Supersymmetric fermions on a graph of seven sites and ten bonds

Spinless fermions may not occupy both ends of a bond, and the bonds are 1–2, 1–3, 2–3, 2–4, 2–5, 3–4, 3–5, 5–6, 5–7, 6–7. Pᵢ projects on the states with all neighbours of i empty, and H = Σᵢ λᵢ²Pᵢ + Σ λᵢλⱼ(Pᵢc†ᵢcⱼPⱼ + h.c.), the second sum over bonds. Find the lowest eigenvalue E₀, and the particle numbers N at which it occurs, for
  (a) λ = (1, 1, 3, 1, 3, 3, 3)
  (b) λ = (1, 3, 3, 1, 1, 3, 3)
  (c) λ = (1, 2, 2, 1, 2, 3, 1)
  (d) λ = (1, 2, 2, 1, 2, 1, 1)

(a) Q = Σ λᵢcᵢPᵢ has Q² = 0 and QQ† + Q†Q = H. So H ≥ 0, and Q pairs every state of positive energy with one of the other parity. Counting configurations by N gives Witten's index 1 − 7 + 11 − 3 = 2, so E₀ = 0. With kets listing the occupied sites, created in ascending order, Q|i⟩ = λᵢ|∅⟩ and
  Q|14⟩ = −|1⟩ + |4⟩; Q|15⟩ = −3|1⟩ + |5⟩; Q|16⟩ = −3|1⟩ + |6⟩; Q|17⟩ = −3|1⟩ + |7⟩; Q|26⟩ = −3|2⟩ + |6⟩; Q|27⟩ = −3|2⟩ + |7⟩; Q|36⟩ = −3|3⟩ + 3|6⟩; Q|37⟩ = −3|3⟩ + 3|7⟩; Q|45⟩ = −3|4⟩ + |5⟩; Q|46⟩ = −3|4⟩ + |6⟩; Q|47⟩ = −3|4⟩ + |7⟩
  Q|145⟩ = 3|14⟩ − |15⟩ + |45⟩; Q|146⟩ = 3|14⟩ − |16⟩ + |46⟩; Q|147⟩ = 3|14⟩ − |17⟩ + |47⟩
On N = 1 to 3, Q has the ranks 1, 6, 3, whatever the λ, as rescaling each ket by the product of its λᵢ shows. A sector has as many zero-energy states as configurations, minus the ranks of Q into it and out of it. At N = 2 the number of zero-energy states is 11 − 6 − 3 = 2, such as 3|26⟩ − 3|27⟩ − |36⟩ + |37⟩. On that state Q gives the coefficients −9 + 9 on |2⟩, 3 − 3 on |3⟩, 3 − 3 on |6⟩, −3 + 3 on |7⟩, and Q† finds no free site. All these sums vanish. So E₀ = 0, and it occurs only at N = 2.

(b) Now
  Q|14⟩ = −|1⟩ + |4⟩; Q|15⟩ = −|1⟩ + |5⟩; Q|16⟩ = −3|1⟩ + |6⟩; Q|17⟩ = −3|1⟩ + |7⟩; Q|26⟩ = −3|2⟩ + 3|6⟩; Q|27⟩ = −3|2⟩ + 3|7⟩; Q|36⟩ = −3|3⟩ + 3|6⟩; Q|37⟩ = −3|3⟩ + 3|7⟩; Q|45⟩ = −|4⟩ + |5⟩; Q|46⟩ = −3|4⟩ + |6⟩; Q|47⟩ = −3|4⟩ + |7⟩
  Q|145⟩ = |14⟩ − |15⟩ + |45⟩; Q|146⟩ = 3|14⟩ − |16⟩ + |46⟩; Q|147⟩ = 3|14⟩ − |17⟩ + |47⟩
On N = 1 to 3, Q has the ranks 1, 6, 3. At N = 2 the number of zero-energy states is 11 − 6 − 3 = 2, such as |26⟩ − |27⟩ − |36⟩ + |37⟩. On that state Q gives the coefficients −3 + 3 on |2⟩, 3 − 3 on |3⟩, 3 − 3 on |6⟩, −3 + 3 on |7⟩, and Q† finds no free site. All these sums vanish. So E₀ = 0, and it occurs only at N = 2.

(c) Now
  Q|14⟩ = −|1⟩ + |4⟩; Q|15⟩ = −2|1⟩ + |5⟩; Q|16⟩ = −3|1⟩ + |6⟩; Q|17⟩ = −|1⟩ + |7⟩; Q|26⟩ = −3|2⟩ + 2|6⟩; Q|27⟩ = −|2⟩ + 2|7⟩; Q|36⟩ = −3|3⟩ + 2|6⟩; Q|37⟩ = −|3⟩ + 2|7⟩; Q|45⟩ = −2|4⟩ + |5⟩; Q|46⟩ = −3|4⟩ + |6⟩; Q|47⟩ = −|4⟩ + |7⟩
  Q|145⟩ = 2|14⟩ − |15⟩ + |45⟩; Q|146⟩ = 3|14⟩ − |16⟩ + |46⟩; Q|147⟩ = |14⟩ − |17⟩ + |47⟩
On N = 1 to 3, Q has the ranks 1, 6, 3. At N = 2 the number of zero-energy states is 11 − 6 − 3 = 2, such as |26⟩ − 3|27⟩ − |36⟩ + 3|37⟩. On that state Q gives the coefficients −3 + 3 on |2⟩, 3 − 3 on |3⟩, 2 − 2 on |6⟩, −6 + 6 on |7⟩, and Q† finds no free site. All these sums vanish. So E₀ = 0, and it occurs only at N = 2.

(d) Now
  Q|14⟩ = −|1⟩ + |4⟩; Q|15⟩ = −2|1⟩ + |5⟩; Q|16⟩ = −|1⟩ + |6⟩; Q|17⟩ = −|1⟩ + |7⟩; Q|26⟩ = −|2⟩ + 2|6⟩; Q|27⟩ = −|2⟩ + 2|7⟩; Q|36⟩ = −|3⟩ + 2|6⟩; Q|37⟩ = −|3⟩ + 2|7⟩; Q|45⟩ = −2|4⟩ + |5⟩; Q|46⟩ = −|4⟩ + |6⟩; Q|47⟩ = −|4⟩ + |7⟩
  Q|145⟩ = 2|14⟩ − |15⟩ + |45⟩; Q|146⟩ = |14⟩ − |16⟩ + |46⟩; Q|147⟩ = |14⟩ − |17⟩ + |47⟩
On N = 1 to 3, Q has the ranks 1, 6, 3. At N = 2 the number of zero-energy states is 11 − 6 − 3 = 2, such as |26⟩ − |27⟩ − |36⟩ + |37⟩. On that state Q gives the coefficients −1 + 1 on |2⟩, 1 − 1 on |3⟩, 2 − 2 on |6⟩, −2 + 2 on |7⟩, and Q† finds no free site. All these sums vanish. So E₀ = 0, and it occurs only at N = 2.